A particle in a convex heptagon

The vertices are A(0, 0), B(2, 0), C(5, 1), D(9, 6), E(8, 8), F(3, 8) and G(2, 7). Bound the lowest eigenvalue λ of the continuum −∇² with hard walls.

Bounds are rounded outwards (lower ones down, upper ones up), and mean energies are rounded up. Gaps and errors come from the printed bounds.

Each side has a linear function d that vanishes on it, and a point's distance from it is d/|∇d|.

side | function | length | value at (5, 5) | length/distance
AB | d₁ = y | 2 | 5 | 2/5
BC | d₂ = 3y + 2 − x | √10 | 12 | 5/6
CD | d₃ = 4y + 21 − 5x | √41 | 16 | 41/16
DE | d₄ = 24 − 2x − y | √5 | 9 | 5/9
EF | d₅ = 8 − y | 5 | 3 | 5/3
FG | d₆ = x + 5 − y | √2 | 5 | 2/5
GA | d₇ = 7x − 2y | √53 | 25 | 53/25

The area is S = 46, the perimeter P = 27.496, and the last column adds up to Q = 8.5381. As 7d₃ + 18d₅ + 5d₇ = 291, the inradius is R ≤ 291/(7√41 + 18 + 5√53) ≤ 2.933. With j = 2.4048255… the first zero of J₀, the classical inequalities for convex regions give:

name | inequality | bound
Hersch | λ ≥ (π/2R)² | 0.2868
Makai | λ ≥ (πP/4S)² | 0.2203
Faber–Krahn | λ ≥ πj²/S | 0.3949
Pólya–Szegő | λ ≤ j²Q/2S | 0.5368
Pólya | λ ≤ (πP/2S)² | 0.8816

Next, |∇ψ|² = (1/5)(∂xψ + 2∂yψ)² + (1/5)(2∂xψ − ∂yψ)². The longest chords in these directions are 4×(1, 2) (between B and (6, 8)) and (39/14)×(2, −1) (between G and (53/7, 59/14)). On a chord t×v, the squared derivative along v costs at least π²/t², so λ ≥ π²(1/80 + 196/7605) ≥ 0.3777.

Barta's bound is the infimum of −∇²φ/φ for a positive φ. With φ = d₁^0.6 d₂^0.2 d₃^0.8 d₄^0.5 d₅^0.8 d₆^0.1 d₇^0.9 that ratio is

0.24/d₁² + 1.6/d₂² + 6.56/d₃² + 1.25/d₄² + 0.16/d₅² + 0.18/d₆² + 4.77/d₇² − 0.72/(d₁d₂) − 3.84/(d₁d₃) + 0.6/(d₁d₄) + 0.96/(d₁d₅) + 0.12/(d₁d₆) + 2.16/(d₁d₇) − 5.44/(d₂d₃) + 0.2/(d₂d₄) + 0.96/(d₂d₅) + 0.16/(d₂d₆) + 4.68/(d₂d₇) − 4.8/(d₃d₄) + 5.12/(d₃d₅) + 1.44/(d₃d₆) + 61.92/(d₃d₇) − 0.8/(d₄d₅) + 0.1/(d₄d₆) + 10.8/(d₄d₇) − 0.16/(d₅d₆) − 2.88/(d₅d₇) − 1.62/(d₆d₇).

Exact Bernstein coefficients on 23 triangles show it to be at least 0.351. At (4.5, 4.8), where d = (4.8, 11.9, 17.7, 10.2, 3.2, 4.7, 21.9), it is 0.3524. This bound is below Faber–Krahn's.

Crouzeix–Raviart elements prove λ₂ ≥ 0.912, so Temple's bound is mean − variance/(0.912 − mean). The trial states are d₁d₂d₃d₄d₅d₆d₇ times a polynomial. The mean energy and variance below belong to the polynomial that is best for Temple, and Rayleigh's upper bound has its own.

degree | terms | mean | variance | Temple | Rayleigh | gap/Rayleigh | time
0 | 1 | 0.5140 | 0.13073 | 0.1855 | 0.5140 | 64% | 8 ms
1 | 3 | 0.5332 | 0.10704 | 0.2506 | 0.5119 | 51% | 10 ms
2 | 6 | 0.5264 | 0.08123 | 0.3157 | 0.4864 | 35% | 10 ms
4 | 15 | 0.5254 | 0.06596 | 0.3547 | 0.4793 | 26% | 20 ms
6 | 28 | 0.5272 | 0.0557 | 0.3824 | 0.4770 | 20% | 30 ms
8 | 45 | 0.5235 | 0.04777 | 0.4005 | 0.47628 | 16% | 60 ms

Lehmann–Goerisch with 1001 quintic finite-element functions gives 0.4757287 ≤ λ ≤ 0.4757293. Measured from the latter, Temple's error at degree 8 is about 140 times Rayleigh's. At B, with 161.6°, ψ grows as r^1.11, but these polynomials as r².